Local-energy lower bounds in the ³S sector of charges −1, −1, +3/2 with masses 1, 1, 3

Particles 1, 2 and 3 have charges −1, −1, +3/2 and masses 1, 1, 3, and move in continuous space. The first two are identical, with spin ½. With ħ = 1,
H = p₁²/2 + p₂²/2 + p₃²/6 − 1.5/r₁ − 1.5/r₂ + 1/r₁₂,
where r₁ and r₂ are measured from particle 3 and p₃ = −p₁ − p₂.
The ³S sector has L = 0, even parity and antisymmetry in the positions of 1 and 2. Its continuum starts at E∞ = −0.84375, the 1s energy of the pair (1, 3), whose reduced mass is 0.75. Bound the bottom E₁ of its spectrum from below without knowing any higher level, with gaps relative to the binding energy B = E∞ − E₁.

Bounds and the final range are rounded outwards (lower ends down, upper ends up). Gaps come from the printed numbers.

Barta's inequality. Exchange symmetry forces a node on r₁ = r₂. Take φ = N exp(−S) with N = (r₂² − r₁²), which needn't be normalizable. Writing ψ = φf gives ⟨H⟩ = ∫ |φ|² Σᵢ|∇ᵢf|²/(2mᵢ) + ⟨Hφ/φ⟩, so E₁ is at least the infimum of the local energy Hφ/φ = V + Σᵢ(ΔᵢS − |∇ᵢS|² + 2∇ᵢS·∇ᵢN/N)/(2mᵢ), as the kinetic energy annihilates N. The poles of the potential V cancel if S's slope in each distance is exactly that pair's reduced mass times its attraction, divided by 1 plus the order of N's zero where that pair meets, here 0.75 × 1.5 and −0.5 × 1/2. That gives S₀ = 1.125r₁ + 1.125r₂ − 0.25r₁₂ and, with θᵢ the angle at particle i,
Hφ/φ = −1.75 + 0.28125 cos θ₁ + 0.28125 cos θ₂ − 0.421875 cos θ₃ + (3 + 0.75 cos θ₃)/(r₁ + r₂),
whose last term is positive and vanishes far out. The rest is least on a straight line, since a stationary triangle would need all three cosines' coefficients to share a strict sign. With particle 1, 2 or 3 in the middle it is −2.171875, −2.171875 or −0.765625, so E₁ ≥ −2.171875. Dropping the repulsion and p₃² gives −1.40625, which is better. From above, 142 Hylleraas terms give E₁ ≤ −0.883637, which sets the scale B ≈ 0.03989.

Cubic corrections. Take S = S₀ + P/(ℓ² + r₁² + r₂²) with ℓ = 7, where the cubic P leaves those slopes unchanged wherever two particles meet. Hφ/φ is concave in P, so the best P solves a convex problem. Its terms were dropped one at a time, always the one least missed on a sample of triangles. The table admits them in the reverse order, and gives the best bound so far:
term added | E₁ ≥ | gap/B
(r₁ + r₂)(r₁r₂ − r₁₂²) | −1.72 | 21
(r₁³ + r₂³) | −1.214 | 8.3
r₁₂² | −1.166 | 7.1
r₁₂³ | −1.093 | 5.2
[r₁r₂(r₁ + r₂ − r₁₂) + r₁₂(r₁² + r₂²)/2] | −1.083 | 5.0
(r₁² + r₂²) | −1.083 | 5.0
With all the terms, ℓ = 1 gives −1.189, ℓ = 3 gives −1.125 and ℓ = 20 gives −1.149.

Certificates. Clearing denominators turns Hφ/φ − E into a polynomial of degree 12, and its Bernstein coefficients are checked to be nonnegative on boxes of size and shape that cover all triangles, however large. With P's coefficients rounded, which can cost a little,
P = −0.26(r₁ + r₂)(r₁r₂ − r₁₂²) proves E₁ ≥ −1.733;
P = −0.423(r₁³ + r₂³) − 0.165(r₁ + r₂)(r₁r₂ − r₁₂²) proves E₁ ≥ −1.215;
P = 0.69r₁₂² − 0.764(r₁³ + r₂³) − 0.105r₁₂³ − 0.25(r₁ + r₂)(r₁r₂ − r₁₂²) proves E₁ ≥ −1.095. On a few triangles, the local energy of S₀ compares as follows with that for the last P, whose three parts use the unrounded slopes:
r₁, r₂, r₁₂ | Hφ/φ for S₀ | S's three slopes | V | terms linear in S | quadratic term | Hφ/φ
2, 4, 6 | −0.39 | 1.02, 0.670, −0.0335 | −0.96 | 0.72 | −0.70 | −0.94
2, 10, 8 | −1.86 | 1.05, 0.213, 0.00412 | −0.78 | 0.76 | −0.84 | −0.86
2, 10, 12 | −0.58 | 1.15, 0.201, 0.0324 | −0.82 | 0.71 | −0.88 | −0.99
4, 20, 20 | −1.36 | 1.14, 0.163, 0.0545 | −0.400 | 0.389 | −0.905 | −0.916
8, 10, 2 | −1.96 | 0.663, 0.450, −0.158 | 0.16250 | −0.15936 | −0.58648 | −0.58334
12, 16, 20 | −1.25 | 0.680, 0.312, 0.154 | −0.169 | 0.003 | −0.498 | −0.664

What holds the cubic bound down at ℓ = 7. The dual optimum (uncertified) is a distribution over the triangles where Hφ/φ is least, here with r₁ ≤ r₂. Each row merges nearby triangles and shows the heaviest:
weight | r₁, r₂, r₁₂
42% | 9.1, 30.5, 38.1
40% | infinitely large, as ≈ 0 : 1.00 : 1.00 (flat)
18% | 0.73, 4.13, 3.40 (flat)
< 1% | all others

Higher degrees. Take S = S₀ + P/(ℓ² + r₁² + r₂²)ⁿ, with P of degree 2n + 1 and ℓ from a coarse scan:
n | coefficients | ℓ | E₁ ≥ | gap/B | seconds
1 | 6 | 7 | −1.083 | 5.0 | 0.6
2 | 23 | 10 | −0.8959 | 0.31 | 3
3 | 55 | 10 | −0.88517 | 0.038 | 20
4 | 106 | 7 | −0.883986 | 0.0087 | 100
So −0.883986 ≤ E₁ ≤ −0.883637. The binding energy lies between 0.039887 and 0.040236.